Lowest level of a polyomino of 19 squares with free, attractive and hard walls

· A B C · ·
· D E F G H
· I J K L M
· N O P Q ·
R S · · · ·

In the union of these 19 unit squares, a particle has the energy ∫|∇ψ|² + ∮αψ², so that ∂ψ/∂n + αψ = 0 on the boundary. Here α = ∞ (hard, ψ = 0) along the left of ADIN; α = −1.5 along the right of HM; and α = 0 (free, or Neumann) on every other wall. Bound the lowest eigenvalue λ, in the continuum, and decide its sign. How does λ respond to a change of one wall?

Bounds are rounded outwards (lower ones down, upper ones up). Gaps come from the printed numbers.

Along a straight run of squares, the energy per unit probability is at least the lowest level of an interval with the same length and end coefficients.

direction | runs | length | α at the ends | level ≥
along x | ABC | 3 | 0, ∞ | 0.2741
along x | DEFGH, IJKLM | 5 | −1.5, ∞ | −2.2500
along x | NOPQ | 4 | 0, ∞ | 0.1542
along x | RS | 2 | 0, 0 | 0
along y | ADINS | 5 | 0, 0 | 0
along y | BEJO, CFKP | 4 | 0, 0 | 0
along y | GLQ | 3 | 0, 0 | 0
along y | HM | 2 | 0, 0 | 0
along y | R | 1 | 0, 0 | 0

No square's two runs are cheaper than D's, so slicing gives λ ≥ −2.25.

From above, try a piecewise bilinear ψ with these corner values:

 ·  0  0  0  0  ·  ·
 ·  0  0  0  1  4 19
 ·  0  0  0  1  4 19
 ·  0  0  0  1  3 19
 0  0  0  0  1  0  ·
 0  0  0  ·  ·  ·  ·

Summed over A to S, ∫|∇ψ|² = (0 + 0 + 4 + 0 + 0 + 6 + 54 + 1350 + 0 + 0 + 6 + 40 + 1444 + 0 + 0 + 6 + 24 + 0 + 0)/6 = 489 and ∫ψ² = (0 + 0 + 4 + 0 + 0 + 12 + 252 + 5436 + 0 + 0 + 12 + 202 + 5278 + 0 + 0 + 12 + 66 + 0 + 0)/36 = 1879/6. The integral of ψ² is 722 where α = −1.5. So λ ≤ −3564/1879 ≤ −1.896.

Hersch's method gives each shared edge its own number p, and adds p∫ψ² over that edge to the energy on one side and −p∫ψ² on the other, which changes nothing in total. Each square then separates into intervals with these Robin coefficients at their ends (α at walls), and λ is at least the lowest square's level. The table gives each interval's two coefficients and its ground state, with rounded constants and coordinates measured within the square, and adds up the exact levels, each rounded down.

square | x ends: ground state | y ends: ground state | level ≥
A | (∞, −1.603): sinh(1.43x) | (−0.172, 0): cosh(0.427(1−y)) | −2.0421 − 0.1824 = −2.2245
B | (1.603, −1.39): sinh(1.38x + 1.3) | (−0.3, 0): cosh(0.577(1−y)) | −1.8951 − 0.3326 = −2.2277
C | (1.39, 0): cos(0.964(1−x)) | (−1.678, 0): cosh(1.78(1−y)) | 0.9298 − 3.1573 = −2.2275
D | (∞, −1.681): sinh(1.53x) | (−0.044, 0.172): cos(0.340y + 0.13) | −2.3428 + 0.1154 = −2.2274
E | (1.681, −1.539): sinh(1.53x + 1.5) | (−0.131, 0.3): cos(0.350y + 0.36) | −2.3482 + 0.1227 = −2.2255
F | (1.539, −1.914): cosh(1.92x + 1.1) | (0.333, 1.678): cos(1.21y − 0.27) | −3.6983 + 1.4710 = −2.2273
G | (1.914, −1.506): sinh(1.49x + 1.0) | (−0.017, 0): cosh(0.131(1−y)) | −2.2106 − 0.0171 = −2.2277
H | (1.506, −1.5): sinh(1.50x + 3.1) | (0.022, 0): cos(0.148(1−y)) | −2.2491 + 0.0218 = −2.2273
I | (∞, −1.667): sinh(1.51x) | (0.02, 0.044): cos(0.252y − 0.079) | −2.2882 + 0.0635 = −2.2247
J | (1.667, −1.622): sinh(1.62x + 2.1) | (0.286, 0.131): cos(0.631y − 0.43) | −2.6251 + 0.3976 = −2.2275
K | (1.622, −1.478): sinh(1.47x + 1.5) | (0.401, −0.333): sinh(0.253y + 0.74) | −2.1620 − 0.0641 = −2.2261
L | (1.478, −1.805): cosh(1.81x + 1.1) | (1.67, 0.017): sin(1.03y + 0.55) | −3.2936 + 1.0675 = −2.2261
M | (1.805, −1.5): sinh(1.49x + 1.2) | (0, −0.022): cosh(0.149y) | −2.2056 − 0.0222 = −2.2278
N | (∞, −1.902): sinh(1.80x) | (1.672, −0.02): sin(1.01y + 0.54) | −3.2437 + 1.0166 = −2.2271
O | (1.902, −1.41): sinh(1.38x + 0.92) | (0, −0.286): cosh(0.562y) | −1.9104 − 0.3155 = −2.2259
P | (1.41, −1.334): sinh(1.33x + 1.8) | (0, −0.401): cosh(0.679y) | −1.7648 − 0.4608 = −2.2256
Q | (1.334, 0): cos(0.951(1−x)) | (0, −1.67): cosh(1.77y) | 0.9049 − 3.1324 = −2.2275
R | (0, −1.348): cosh(1.49x) | (0, 0): 1 | −2.2253
S | (1.348, 0): cos(0.955(1−x)) | (0, −1.672): cosh(1.77y) | 0.9112 − 3.1386 = −2.2274

Hence λ ≥ −2.2278, set by M. Subdividing tightens this. Each row below uses the optimal p on its grid for the lower bound, and Rayleigh–Ritz with piecewise biquadratic functions for the upper one. The best trial state's kinetic energy is 2.34. Graded parts grow as 1:3:5:… from both ends.

parts per side | numbers p | functions | lower | upper | gap/kinetic energy | time
1 | 27 | 90 | −2.2275 | −2.2043 | 0.99% | 10 ms
2 equal | 130 | 332 | −2.2242 | −2.2183 | 0.25% | 30 ms
4 graded | 564 | 1272 | −2.2217 | −2.2200 | 0.073% | 70 ms
8 graded | 2344 | 4976 | −2.22080 | −2.22042 | 0.016% | 0.3 s
16 graded | 9552 | 19680 | −2.220563 | −2.220468 | 0.0041% | 1.5 s

The attraction pulls λ below zero, which the bilinear trial state is the first to prove.

With a single wall changed, the same two methods give these enclosures of λ, for seven of the twelve walls.

wall | α | lower | upper
left of ADIN | ∞ → 0 | −2.221 | −2.220
right of HM | −1.5 → 0 | 0.1296 | 0.1300
top of R | 0 → ∞ | −2.221 | −2.220
bottom of M | 0 → ∞ | −1.638 | −1.636
right of S | 0 → ∞ | −2.221 | −2.220
top of ABC | 0 → ∞ | −2.221 | −2.220
right of C | 0 → ∞ | −2.220 | −2.218